Cutting planes from counting electrons and coupling spins: 8 electrons in 7 orbitals of Fe(CN)H₂⁻ with its C–N bond stretched to 1.60 Å

Fe(CN)H₂⁻, trigonal planar at the metal, with its C–N bond stretched from 1.17 to 1.60 Å. It lies in the yz plane. We keep 8 electrons in 7 localized ROHF/def2-SVP orbitals of the quintet, and freeze the other 34. Filled in the mean field: 1 = πy(C–N), 2 = πx(C–N). Half filled: 3 = dxy(Fe), 4 = dx²−y²(Fe), 5 = dyz(Fe), 6 = dz²(Fe). Empty: 7 = πx*(C–N).

H = Σ h_pq E_pq + ½ Σ (pq|rs)(E_pq E_rs − δ_qr E_ps), where E_pq = a_p†a_q + b_p†b_q, and a and b annihilate up and down electrons. Our bounds are for this finite model, defined by these rounded integrals, with h_pq = h_qp, (pq|rs) = (qp|rs) = (rs|pq) and all others zero. All energies are in millihartree.
h11 = −2225, h22 = −2205, h33 = −3678, h44 = −3621, h55 = −3570, h66 = −3557, h77 = −2185, h15 = −129, h27 = −61, h46 = −14
(11|11) = 439, (11|22) = 415, (11|33) = 196, (11|44) = 194, (11|55) = 206, (11|66) = 201, (11|77) = 415, (22|22) = 469, (22|33) = 181, (22|44) = 180, (22|55) = 190, (22|66) = 186, (22|77) = 444, (33|33) = 932, (33|44) = 872, (33|55) = 822, (33|66) = 829, (33|77) = 232, (44|44) = 892, (44|55) = 811, (44|66) = 811, (44|77) = 230, (55|55) = 852, (55|66) = 815, (55|77) = 241, (66|66) = 887, (66|77) = 240, (77|77) = 500
(12|12) = 17, (15|15) = 10, (16|16) = 1, (17|17) = 14, (25|25) = 1, (26|26) = 1, (27|27) = 149, (34|34) = 20, (35|35) = 34, (36|36) = 40, (37|37) = 1, (45|45) = 31, (46|46) = 39, (47|47) = 1, (56|56) = 26, (57|57) = 1, (67|67) = 2
(11|15) = −26, (11|27) = −34, (11|46) = 1, (22|15) = −28, (22|27) = −75, (22|46) = 1, (33|15) = 52, (33|27) = 51, (33|46) = −8, (44|15) = 51, (44|27) = 50, (44|46) = −2, (55|15) = 53, (55|27) = 49, (55|46) = 17, (66|15) = 51, (66|27) = 52, (66|46) = −2, (77|15) = −15, (77|27) = 18, (77|46) = 1
(12|17) = −2, (12|25) = −2, (12|57) = 2, (13|35) = 2, (14|45) = 2, (14|56) = −1, (15|27) = 21, (15|46) = 1, (16|56) = 2, (17|25) = 2, (17|57) = −1, (26|35) = −1, (26|67) = 1, (34|36) = 3, (35|47) = −2, (35|67) = −1, (36|57) = 2, (37|45) = 2, (37|56) = −2, (45|56) = −9, (47|67) = 1

How far can a lower bound on the energy E of the lowest quintet be raised by linear inequalities that can be derived by hand, with no new matrix conditions? The variational 2-RDM (two-electron reduced density matrix) lower bound, or bootstrap, is a semidefinite program. Its unknowns are the one- and two-body moments (expectation values), and it minimizes ⟨H⟩ under conditions that the true state meets. The moments that it finds, the minimizer, need not be those of any state. They can be taken real, and averaged over spin rotations and the changes of orbitals' signs that leave H unchanged. For an open shell, averaging over rotations makes the program smaller but the bound weaker. We start with the sum rules ⟨N⟩ = 8, ⟨E_pq N⟩ = 8⟨E_pq⟩ and ⟨S²⟩ = 6, and with ⟨O†O⟩ ≥ 0 for every O that removes two electrons (the P condition), adds two (Q) or moves one (G). At each step we try several further conditions, and keep the cheapest that gains at least two thirds as much as the best.

For orbital 1, say, α1 = a1†a1, β1 = b1†b1, α1′ = 1 − α1, n1 = E11, m1 = 2 − n1, q1 = n1 − 1, S1 is its spin, and z1, s1 and d1 project on zero, single and double occupation. A configuration lists the number of electrons in each orbital. The upper bound comes from a trial state, here the lowest quintet eigenvector, at −12973.356. Its main configurations, with their weights rounded down, are 2211110 90.5%, 2011112 8.3%, 2111111 0.95%, 0211112 0.07%, 1111211 0.05%. Numbers are computed in floating point unless they are called proved. Proved bounds are rounded outwards. Unproved energies and gains can be off by 1 in their last digit, as we round them so that they add up. Working uses the printed numbers, an expectation value given without working uses the unrounded moments, and a 0 may be a small number rounded.

Step 1. P, Q and G give −12974.410, which leaves a gap of 1.054. We show a few of the moments, rounded, in units of 10⁻⁴. We mostly pick ones that differ a lot from the trial state's, or that a test below depends on.
moment | meaning | trial state | minimizer
d7 | πx*(C–N) doubly occupied | 840 | 856
m2q5 | holes in πx(C–N) times excess electrons in dyz(Fe) | 7 | −73
S2·S3 | spin correlation of πx(C–N) and dxy(Fe) | −7 | −241
S2·S4 | spin correlation of πx(C–N) and dx²−y²(Fe) | −7 | −215
S6·S7 | spin correlation of dz²(Fe) and πx*(C–N) | 10 | 375
E52² | a pair from πx(C–N) to dyz(Fe) | 1 | 6
E51E72 | electrons from πy(C–N) to dyz(Fe) and from πx(C–N) to πx*(C–N) | −305 | −643
Against the trial state, the minimizer changes the terms of H that move no electrons by +1.15. Among the others, it saves most on moving two electrons from πy(C–N) and πx(C–N) to dyz(Fe) and πx*(C–N) (−1.38), then an electron from πx(C–N) to πx*(C–N) (−0.45), then an electron from πy(C–N) to dyz(Fe) (−0.45).

To find the numbered tests, we scan thousands of simple inequalities at the minimizer, and pick a few that it breaks, favouring short ones with a large estimated gain.

(1) An orbital that is empty or doubly occupied acts as a spin ½ (Anderson's pseudospin), which adding a pair flips. W = ¼[(n2 − 1)(n5 − 1) + (E25² + E52²)] is a product of the pseudospins of πx(C–N) and dyz(Fe). It is ¼ or −¾ if neither is singly occupied, and otherwise 0. So W ≤ ¼(1 − s5).
⟨¼(1 − s5) − W⟩ = ⟨¼ − ¼ q5 − ¼ s5 + ¼ m2q5 − ½ E52²⟩ = 2500 − ¼(2) − ¼(9996) + ¼(−73) − ½(6) = −20.75, which is impossible. The trial state gives 1.6.

(2) The spin of πx(C–N) can't pair fully with dxy(Fe), dx²−y²(Fe) and dz²(Fe) at once. They have spin j ≤ 3/2, and its product with a spin ½ is at least −(j + 1)/2. So S2·(S3 + S4 + S6) ≥ −(5/4) s2.
⟨(5/4) s2 + S2·S3 + S2·S4 + S2·S6⟩ = (5/4)(114) + (−241) + (−215) + (−201) = −514.5, which is impossible. The trial state gives 101. Mixing in 514.5/615.5 ≈ 84% of the trial state would repair it, so alone it can close at most that much of the gap.

(3) X = β6 + α7 − β7 takes integer values, so X(X − 1) ≥ 0.
⟨½X(X − 1)⟩ = ⟨β7 + β6α7 − β6β7 − α7β7⟩ = 925 + 328 − 578 − 856 = −181, which is impossible. The trial state gives 44. So alone it can close at most 181/225 ≈ 80% of the gap.

A triangle inequality says that the probabilities of an occupation pattern on three spin orbitals and of its opposite have a nonnegative sum.
A condition's cost is its number of Lagrange multipliers: one for an equation or inequality, and r(r + 1)/2 for each spin block with r rows, which makes 3724 for P, Q and G. Its gain is the rise in the bound when we add it and solve again.
condition | cost | gain
(1) alone | 1 | 0.008
(2) alone | 1 | 0.057
(3) alone | 1 | 0.058
(1) for every choice of orbitals | 42 | 0.021
(3) for every choice of orbitals | 42 | 0.073
all triangle inequalities | 728 | 0.162
We keep all triangle inequalities, and the gap falls to 0.892.

Step 2.
moment | meaning | trial state | minimizer
S2·S6 | spin correlation of πx(C–N) and dz²(Fe) | −11 | −88
S3·S7 | spin correlation of dxy(Fe) and πx*(C–N) | 7 | 108
S4·S7 | spin correlation of dx²−y²(Fe) and πx*(C–N) | 7 | 111
S6·S7 | spin correlation of dz²(Fe) and πx*(C–N) | 10 | 111
E51E72 | electrons from πy(C–N) to dyz(Fe) and from πx(C–N) to πx*(C–N) | −305 | −660

(4) While πx*(C–N) holds one electron, the other orbitals have spin 3/2 or 5/2, to make 2 in all. Then S7·S = ½(S² + S7² − (S − S7)²) is 3/2 or −1. So S7·S ≤ (3/2) s7.
⟨S7·S⟩ = ⟨¾ s7 + S1·S7 + S2·S7 + S3·S7 + S4·S7 + S5·S7 + S6·S7⟩ = ¾(149) + 5 + (−79) + 108 + 111 + 25 + 111 ≈ 393
⟨(3/2) s7 − S7·S⟩ = (3/2)(149) − 393 = −169.5, which is impossible. The trial state gives 118. So alone it can close at most 169.5/287.5 ≈ 59% of the gap.

(5) W = S2·S7 − 3 S6·S7 vanishes unless πx*(C–N) has an unpaired electron. If only orbital 2 has one too, W ≥ −¾, and if only 6 has, W ≥ −¾. If both have, W is −½ in the quartet and ½ ± ½√13 in the doublets. So, rounding down, W ≥ −(11/8) s7.
⟨(11/8) s7 + S2·S7 − 3 S6·S7⟩ = (11/8)(149) + (−79) − 3(111) ≈ −207, which is impossible. The trial state gives 35. So alone it can close at most 207/242 ≈ 86% of the gap.

(6) The spin of πx(C–N) can't pair fully with dz²(Fe) and πx*(C–N) at once. They have spin j ≤ 1. So S2·(S6 + S7) ≥ −s2.
⟨s2 + S2·S6 + S2·S7⟩ = 117 + (−88) + (−79) = −50, which is impossible. The trial state gives 16.1. So alone it can close at most 50/66.1 ≈ 76% of the gap.

condition | cost | gain
(4) alone | 1 | 0.012
(5) alone | 1 | 0.036
(6) alone | 1 | 0.017
(3) alone | 1 | 0.000
(4), (5) and (6) | 3 | 0.041
(4) for every choice of orbitals | 7 | 0.013
(3) for every choice of orbitals | 42 | 0.000
(6) for every choice of orbitals | 105 | 0.036
(5) for every choice of orbitals | 210 | 0.051
The last addition has cut the gain of (3) from 0.058 to 0.000. We keep (5) alone, and the gap falls to 0.856.

Step 3. The unit is now 10⁻⁵.
moment | meaning | trial state | minimizer
m1n7 | holes in πy(C–N) times electrons in πx*(C–N) | 356 | 1054
S3·S7 | spin correlation of dxy(Fe) and πx*(C–N) | 73 | 1128
S4·S7 | spin correlation of dx²−y²(Fe) and πx*(C–N) | 73 | 1128
E75² | a pair from dyz(Fe) to πx*(C–N) | 1 | −96
E51E72 | electrons from πy(C–N) to dyz(Fe) and from πx(C–N) to πx*(C–N) | −3049 | −6558

(7) The spin of dx²−y²(Fe) can couple to πx*(C–N) only while that holds one electron, and S4·S7 is −¾ in a singlet and ¼ in a triplet. So S4·S7 ≤ ¼ s7.
⟨¼ s7 − S4·S7⟩ = ¼(1504) − 1128 = −752, which is impossible. The trial state gives 181. So alone it can close at most 752/933 ≈ 81% of the gap.

(8) W = ¼[(n5 − 1)(n7 − 1) − (E57² + E75²)] is a product of the pseudospins of dyz(Fe) and πx*(C–N). It is ¼ or −¾ if neither is singly occupied, and otherwise 0. So W ≤ ¼(1 − s5).
⟨¼(1 − s5) − W⟩ = ⟨¼ + ¼ q5 − ¼ s5 − ¼ q5n7 + ½ E75²⟩ = 25000 + ¼(3) − ¼(99872) − ¼(132) + ½(−96) ≈ −48, which is impossible. The trial state gives 15.4. So alone it can close at most 48/63.4 ≈ 76% of the gap.

(9) X = α7 + β7 − α1′ − α2′ takes integer values, so X(X − 1) ≥ 0.
⟨½X(X − 1)⟩ = ⟨α1′ + α2′ + α1′α2′ − α1′α7 − α1′β7 − α2′α7 − α2′β7 + α7β7⟩ = 332 + 8904 + 54 − 247 − 280 − 8901 − 8379 + 8446 = −71, which is impossible. The trial state gives 11.4.

condition | cost | gain
(7) alone | 1 | 0.009
(8) alone | 1 | 0.003
(9) alone | 1 | 0.032
(6) alone | 1 | 0.000
(7), (8) and (9) | 3 | 0.040
(7) for every choice of orbitals | 42 | 0.019
(8) for every choice of orbitals | 42 | 0.003
(9) for every choice of orbitals | 105 | 0.032
(6) for every choice of orbitals | 105 | 0.017
We keep (9) alone, and the gap falls to 0.824.

Step 4. The unit is now 10⁻⁴.
moment | meaning | trial state | minimizer
d7 | πx*(C–N) doubly occupied | 840 | 852
m1n7 | holes in πy(C–N) times electrons in πx*(C–N) | 36 | 102
S3·S7 | spin correlation of dxy(Fe) and πx*(C–N) | 7 | 98
S4·S7 | spin correlation of dx²−y²(Fe) and πx*(C–N) | 7 | 98
E51E72 | electrons from πy(C–N) to dyz(Fe) and from πx(C–N) to πx*(C–N) | −305 | −659
Against the trial state, the minimizer changes the terms of H that move no electrons by +0.80. Among the others, it saves most on moving two electrons from πy(C–N) and πx(C–N) to dyz(Fe) and πx*(C–N) (−1.44).

(10) The spin of dxy(Fe) can couple to πx*(C–N) only while that holds one electron. So S3·S7 ≤ ¼ s7.
⟨¼ s7 − S3·S7⟩ = ¼(131) − 98 ≈ −65, which is impossible. The trial state gives 18.1. So alone it can close at most 65/83.1 ≈ 78% of the gap.

(11) X = m1 + m2 − n7, or 4 less the electrons in πy(C–N), πx(C–N) and πx*(C–N), takes integer values, so X² ≥ X.
⟨X⟩ = ⟨m1 + m2 − n7⟩ = 64 + 1781 − 1834 = 11
⟨X²⟩ = ⟨m1 + m2 + n7 + 2 z1 + 2 z2 + 2 d7 + 2 m1m2 − 2 m1n7 − 2 m2n7⟩ = 64 + 1781 + 1834 + 2(10) + 2(831) + 2(852) + 2(30) − 2(102) − 2(3459) = 3
⟨½X(X − 1)⟩ = ½(3) − ½(11) = −4, which is impossible. The trial state gives 0.1.

(12) X = α5 + β7 − α1′ − β2′ takes integer values, so X(X − 1) ≥ 0.
⟨½X(X − 1)⟩ = ⟨α1′ + β2′ + α1′β2′ − α1′α5 − α1′β7 − β2′α5 − β2′β7 + α5β7⟩ = 32 + 891 + 9 − 29 − 27 − 452 − 890 + 454 = −12, which is impossible. The trial state gives 0.8.

condition | cost | gain
(10) alone | 1 | 0.006
(11) alone | 1 | 0.014
(12) alone | 1 | 0.007
(11) for every choice of orbitals | 35 | 0.015
(10) for every choice of orbitals | 42 | 0.015
(7) for every choice of orbitals | 42 | 0.015
(6) for every choice of orbitals | 105 | 0.015
We keep (11) alone, and the gap falls to 0.810.

Step 5. The unit is now 10⁻⁵.
moment | meaning | trial state | minimizer
m1n7 | holes in πy(C–N) times electrons in πx*(C–N) | 356 | 999
S2·S4 | spin correlation of πx(C–N) and dx²−y²(Fe) | −73 | −909
S3·S7 | spin correlation of dxy(Fe) and πx*(C–N) | 73 | 998
S4·S7 | spin correlation of dx²−y²(Fe) and πx*(C–N) | 73 | 998
E51E72 | electrons from πy(C–N) to dyz(Fe) and from πx(C–N) to πx*(C–N) | −3049 | −6397

(13) X = α7 + β7 − α1′ − α2′ − β2′ takes integer values, so X(X − 1) ≥ 0.
⟨½X(X − 1)⟩ = ⟨α1′ + α2′ + β2′ + α1′α2′ + α1′β2′ − α1′α7 − α1′β7 + α2′β2′ − α2′α7 − β2′α7 − α2′β7 − β2′β7 + α7β7⟩ = 313 + 8910 + 8910 + 57 + 87 − 238 − 262 + 8304 − 8910 − 8408 − 8408 − 8910 + 8538 = −17, which is impossible. The trial state gives 33. So alone it can close at most 17/50 ≈ 34% of the gap.

(14) The spin of πx(C–N) can't pair fully with dxy(Fe), dx²−y²(Fe) and πx*(C–N) at once. They have spin j ≤ 3/2. So S2·(S3 + S4 + S7) ≥ −(5/4) s2.
⟨(5/4) s2 + S2·S3 + S2·S4 + S2·S7⟩ = (5/4)(1212) + (−909) + (−909) + (−753) = −1056, which is impossible. The trial state gives 382. So alone it can close at most 1056/1438 ≈ 73% of the gap.

condition | cost | gain
(13) alone | 1 | 0.006
(14) alone | 1 | 0.010
(10) for every choice of orbitals | 42 | 0.016
(7) for every choice of orbitals | 42 | 0.016
(13) for every choice of orbitals | 105 | 0.009
We keep (10) for every choice of orbitals, and the gap falls to 0.794.

Erdahl's T1 condition is ⟨O†O + OO†⟩ ≥ 0 for any sum O of products of three annihilators. The three-body terms cancel. T2 is like T1, but for products of a creator followed by two annihilators. T2′ extends T2 by letting each of its two squares add its own single annihilators, on any of the same orbitals, to O.
These five additions cost 773, and close 25% of the gap. Leaving out each addition in turn would lose 0.045, 0.000, 0.040, 0.015 and 0.016. So (5) could now be dropped. For comparison, P, Q and G would leave 0.348 with all of T1 at a cost of 6958, or 0.003 with all of T2′ at a cost of 74781. On top of all of T2′, our inequalities would add next to nothing.

For the member of the multiplet with Sz = S, which S₊ annihilates, instead of the average over rotations, P, Q and G alone would cost 10675 and leave an energy gap of 0.036.

For the conditions that we kept, the Lagrange multipliers write H as a constant plus terms with nonnegative expectation values (a sum-of-squares certificate, too long to print). Rounding them and the trial state, checking in exact arithmetic and rounding the result outwards proves −12974.151 ≤ E ≤ −12973.356.
Evaluating the certificate in the trial state shows where the remaining gap is, rounded so as to add up: 0.001 in P, 0.155 in Q, 0.591 in G, 0.020 in all triangle inequalities, 0.012 in (9), 0.001 in (11) and 0.014 in (10) for every choice of orbitals. The other condition has under 0.001.